SU(2) fermions at fillings 1/3, 3/5 and 3/2 of the n = 2 Landau level, with dipolar repulsion

Fermions with two degenerate flavours on the infinite plane are confined to the n = 2 Landau level, with ν particles per flux quantum. Lengths are in magnetic lengths. Parallel dipoles stand side by side in a frozen Gaussian transverse state with oscillator length 0.8. The net contact term is tuned to zero, and the rest falls as 1/r³. The pair potential is v(r) = (4/√π) ∫₀^∞ s² exp(−s²r²) ds/(1 + 1.28s²)^(3/2). The level's form factor is F = 1 − x + (1/8)x², with x = k². We bound ε, the least interaction energy per particle less the uniform mean field, over all flavour states, in this projected model.

Bounds are rounded outwards: lower ones and their terms down, and upper ones (the trial states' energies) up. Gaps and percentages come from the printed numbers.

The guiding centres Rⱼ have a structure factor s = ⟨|Σⱼ exp(ik·Rⱼ)|²⟩/N ≥ 0, averaged over angles and without the mean density's peak. Write x = k² and [f] = ∫s f exp(−x/2) dx. A particle has on average aₘ = 2ν − 2(−1)ᵐ + [Lₘ] ≥ 0 partners of relative angular momentum m, with Laguerre's Lₘ(x). Swapping a pair's flavours gives −(−1)ᵐ, so the SU(2) generators' structure factor, also nonnegative, has moments [Lₘ]′ = 3 − (3/2)aₘ for even m and −3 + (1/2)aₘ for odd m. Pairs of holes can't be negative in number either, so aₘ ≥ 12 − 12/ν for odd m and 4 − 4/ν for even m. With U = (1 − x + (1/8)x²)² v̂/(4π), ε = ε₀ + [U]/2, where ε₀ = −½∫U exp(−x/2) dx = −0.10573, rounded down. Since s ≥ 0, any W ≤ U has [W] ≤ [U], and any Y ≥ 0 has [Y] ≥ 0. A certificate is a W whose moment the constraints bound from below. Interval arithmetic proves each inequality for all x > 0.

ν = 1/3.
W = 0.02945L₀ + 0.0161L₂ + 0.0071L₃ + 0.022L₄ + 0.0051L₅ = 0.07975 − 0.167x + 0.2204x²/2 − 0.1461x³/6 + 0.0475x⁴/24 − 0.0051x⁵/120 ≤ U
Y = 0.0001L₀ ≥ 0

x | 0.5 | 1.2 | 2.4 | 4 | 6.2 | 9.6 | 14.3
U | 0.0738 | 0.0001 | 0.0644 | 0.1045 | 0.0123 | 0.4924 | 6.379
W | 0.0209 | −0.00004 | 0.0394 | 0.0797 | 0.0123 | 0.4339 | 6.369
Y | 0.0001 | 0.0001 | 0.0001 | 0.0001 | 0.0001 | 0.0001 | 0.0001

So [W] − [Y]′ = 0.1104 − 0.1595ν + 0.0296a₀ + 0.0161a₂ + 0.0071a₃ + 0.022a₄ + 0.0051a₅, and ε ≥ −0.10573 + 0.02861 = −0.07712.

ν = 3/5.
W = 0.01732L₀ + 0.011015L₂ + 0.01668L₄ + 0.0025L₅ = 0.047515 − 0.10125x + 0.136095x²/2 − 0.09172x³/6 + 0.02918x⁴/24 − 0.0025x⁵/120 ≤ U
Y = 0.00002L₀ + 0.00001L₂ = 0.00003 − 0.00002x + 0.00001x²/2 ≥ 0

x | 0.5 | 1.2 | 2.4 | 4 | 7.5 | 9.6 | 18.7
U | 0.0738 | 0.0001 | 0.0644 | 0.1045 | 0.0195 | 0.4924 | 23.05
W | 0.0121 | 0.0001 | 0.0238 | 0.0428 | 0.0193 | 0.4501 | 23.02
Y | 0.00002 | 0.00001 | 0.00001 | 0.00003 | 0.0002 | 0.0003 | 0.0014

So [W] − [Y]′ = 0.08494 − 0.09503ν + 0.01735a₀ + 0.01103a₂ + 0.01668a₄ + 0.0025a₅, and ε ≥ −0.10573 + 0.01396 = −0.09177.

ν = 3/2.
W = 0.0177L₀ + 0.0112L₂ + 0.0171L₄ + 0.0028L₅ = 0.0488 − 0.1048x + 0.1418x²/2 − 0.0964x³/6 + 0.0311x⁴/24 − 0.0028x⁵/120 ≤ U

x | 0.5 | 1.2 | 2.4 | 4 | 7.7 | 9.6 | 17.3
U | 0.0738 | 0.0001 | 0.0644 | 0.1045 | 0.0343 | 0.4924 | 16.20
W | 0.0122 | 2×10⁻⁶ | 0.0247 | 0.0436 | 0.0342 | 0.4657 | 16.18

So [W] ≥ 0.01253 + 0.0177(a₀ − 4/3) + 0.0112(a₂ − 4/3) + 0.0171(a₄ − 4/3) + 0.0028(a₅ − 4), and ε ≥ −0.10573 + 0.00626 = −0.09947.

Upper bounds come from Hartree–Fock states with full flavours and one partly filled. Uniform occupation f of a flavour gives its particles fε₀.

State | ν = 1/3 | ν = 3/5 | ν = 3/2
uniform occupation | −0.0352 | −0.0634 | −0.0881
stripes | −0.0606 (period 6.1) | −0.0795 (period 6.1) | −0.0949 (period 6.2)
triangular Wigner crystal | −0.0507 | −0.0717 (of holes) | −0.0917
triangular crystal of 2-particle bubbles | −0.0632 | −0.0786 (of holes) | −0.0932
triangular crystal of 3-particle bubbles | −0.0608 | −0.0799 (of holes) | −0.0945
triangular crystal of 4-particle bubbles | −0.0515 | −0.0767 (of holes) | −0.0943

Optimized lower bounds follow, first from the pair constraints up to a given m, and last with one group of them left out.

Constraints | ν = 1/3 | ν = 3/5 | ν = 3/2 | Time
s ≥ 0 alone | −0.1058 | −0.1058 | −0.1058 | –
m ≤ 1 | −0.1058 | −0.1058 | −0.1058 | 0.1 s
m ≤ 3 | −0.1058 | −0.1058 | −0.1058 | 0.1 s
m ≤ 5 | −0.0769 | −0.0917 | −0.0995 | 0.09 s
m ≤ 7 | −0.0755 | −0.0917 | −0.0995 | 0.1 s
m ≤ 11 | −0.0754 | −0.0917 | −0.0994 | 0.2 s
m ≤ 15 | −0.0754 | −0.0917 | −0.0994 | 0.2 s
m ≤ 19 | −0.0754 | −0.0917 | −0.0994 | 0.3 s
m ≤ 19 without aₘ ≥ 0 | −0.1058 | −0.1058 | −0.0994 | –
m ≤ 19 without the flavour channel | −0.0754 | −0.0917 | −0.0994 | –
m ≤ 19 without hole pairs | – | – | −0.1058 | –

With gaps relative to the best trial energy:
At ν = 1/3, −0.0754 ≤ ε ≤ −0.0632 (19%); at maximal polarization, the pair constraints of the one partly filled flavour give ε ≥ −0.0750.
At ν = 3/5, −0.0917 ≤ ε ≤ −0.0799 (15%); at maximal polarization, the pair constraints of the one partly filled flavour give ε ≥ −0.0895.
At ν = 3/2, −0.0994 ≤ ε ≤ −0.0949 (4.7%); at maximal polarization, the pair constraints of the one partly filled flavour give ε ≥ −0.0993.

The first amplitudes at the relaxations' optima are uncertified, and 0 means under 0.0005.

m | 0 | 1 | 2 | 3 | 4 | 5 | 6 | 7
pseudopotential Vₘ | 0.106 | 0.0512 | 0.0611 | 0.0460 | 0.0552 | 0.0310 | 0.0198 | 0.0138
ν = 1/3: aₘ with pair constraints | 0 | 1.22 | 0 | 0 | 0 | 0 | 0 | 0
in the best trial state | 0 | 1.04 | 0 | 0.37 | 0 | 1.08 | 0 | 1.63
ν = 3/5: aₘ with pair constraints | 0 | 2.52 | 0 | 1.38 | 0 | 0 | 2.84 | 2.82
in the best trial state | 0 | 2.36 | 0 | 1.91 | 0 | 2.00 | 0 | 2.33
ν = 3/2: aₘ with pair constraints | 1.33 | 4.73 | 1.33 | 4.19 | 1.33 | 4.00 | 1.88 | 5.24